Extinction rate of a population with infection, hopping and erosion

Each site of an infinite chain is empty (0) or holds a particle (1). Strings of adjacent sites change as follows:
1 → 0 at rate 1
10 → 11 and 01 → 11 at rate 0.25 each
10 → 01 and 01 → 10 at rate 0.5 each
10 → 00 and 01 → 00 at rate 0.5 each
Bound the gap α above the empty state: the supremum of the rates at which the mean particle number decays exponentially from every finite start.

Bounds are rounded outwards (lower ones down, upper ones up). Percentages come from the printed bounds.

Let [w] count the occurrences of a pattern w, with * for any site, and let a prime denote the expected rate of change. Empty sites can be eliminated, as in [10] = [1] − [11]. Then
[1]′ = −1.5[1] + 0.5[11]
[11]′ = 0.5[1] − 4.5[11] + 1.5[1*1] + 0.5[111]
[1*1]′ = 1.5[11] − 6[1*1] + 0.5[111] + 1.5[1**1] + 0.25[1*11] + 0.25[11*1]
[111]′ = 0.5[11] + 0.5[1*1] − 6[111] + 0.75[1*11] + 0.75[11*1] + 0.5[1111]

Lower bounds. These equations need not close. It is enough to find a combination F, at least a multiple of the particle number, with F′ ≤ −γF in every finite configuration; then α ≥ γ.
- F = [1] has F′ = −1.5[1] + 0.5[11]. On the configurations 1, 11, 101, 111, 1001, 1011, 1101, 1111, −F′/F is 1.50, 1.25, 1.50, 1.17, 1.50, 1.33, 1.33, 1.13. In general −F′ − F = 0.5[01] ≥ 0, so α ≥ 1.
- F = 6[1] + [11] has F′ = −8.5[1] − 1.5[11] + 1.5[1*1] + 0.5[111]. On the configurations 1, 11, 101, 111, 1001, 1011, 1101, 1111, −F′/F is 1.42, 1.42, 1.29, 1.33, 1.42, 1.34, 1.34, 1.28. In general −F′ − 1.14F = 0.02[1] + 0.14[01] + 1.5[001] + 2[011] ≥ 0, so α ≥ 1.14.
- F = 30[1] + 7[11] + 2[1*1] + [111] = 30[1] + 7[11] + 2[101] + 3[111] has F′ = −41.5[1] − 13[11] − [1*1] − 1.5[111] + 3[1**1] + 1.25[1*11] + 1.25[11*1] + 0.5[1111]. On the configurations 1, 11, 101, 111, 1001, 1011, 1101, 1111, −F′/F is 1.38, 1.43, 1.35, 1.43, 1.33, 1.36, 1.36, 1.39. In general −F′ − 1.27F = 0.2[1] + 0.2[01] + 0.27[011] + 3[0001] + 4.25[0011] + 1.46[0101] + 6[0111] + 2.79[1100] ≥ 0, so α ≥ 1.27.

Upper bounds. Ending the process once its particles span more than 3 sites only speeds the decay. The shapes 1, 11, 101, 111 then have the generator G = [[−2.5,0.5,0,0], [3,−4.5,1,0.5], [4,1,−7,0.5], [0,3,1,−5.5]]. The vector f = (7, 12, 8, 11) has −Gf = (11.5, 19.5, 10.5, 16.5) ≤ 1.65f, so α ≤ 1.65. Widths 2, 4, 6, 9, 12 with f optimized give 1.92, 1.493, 1.414, 1.3975, 1.3964 (the last in 4 s).

An F with F′ ≥ −γF likewise gives α ≤ γ. Linear programs over the patterns up to each length, verified in integers, give:
length | α ≥ | α ≤ | seconds
1 | 1.00 | 1.50 | 0.2
2 | 1.14 | 1.419 | 0.2
3 | 1.28 | 1.4006 | 0.2
4 | 1.350 | 1.3971 | 0.2
5 | 1.378 | 1.3965 | 0.3
6 | 1.3895 | 1.3964 | 0.5
8 | 1.3952 | 1.3963 | 9

So 1.3952 ≤ α ≤ 1.3963, a width of 0.079% of the upper bound. Counts of single sites reach 72% of the upper bound.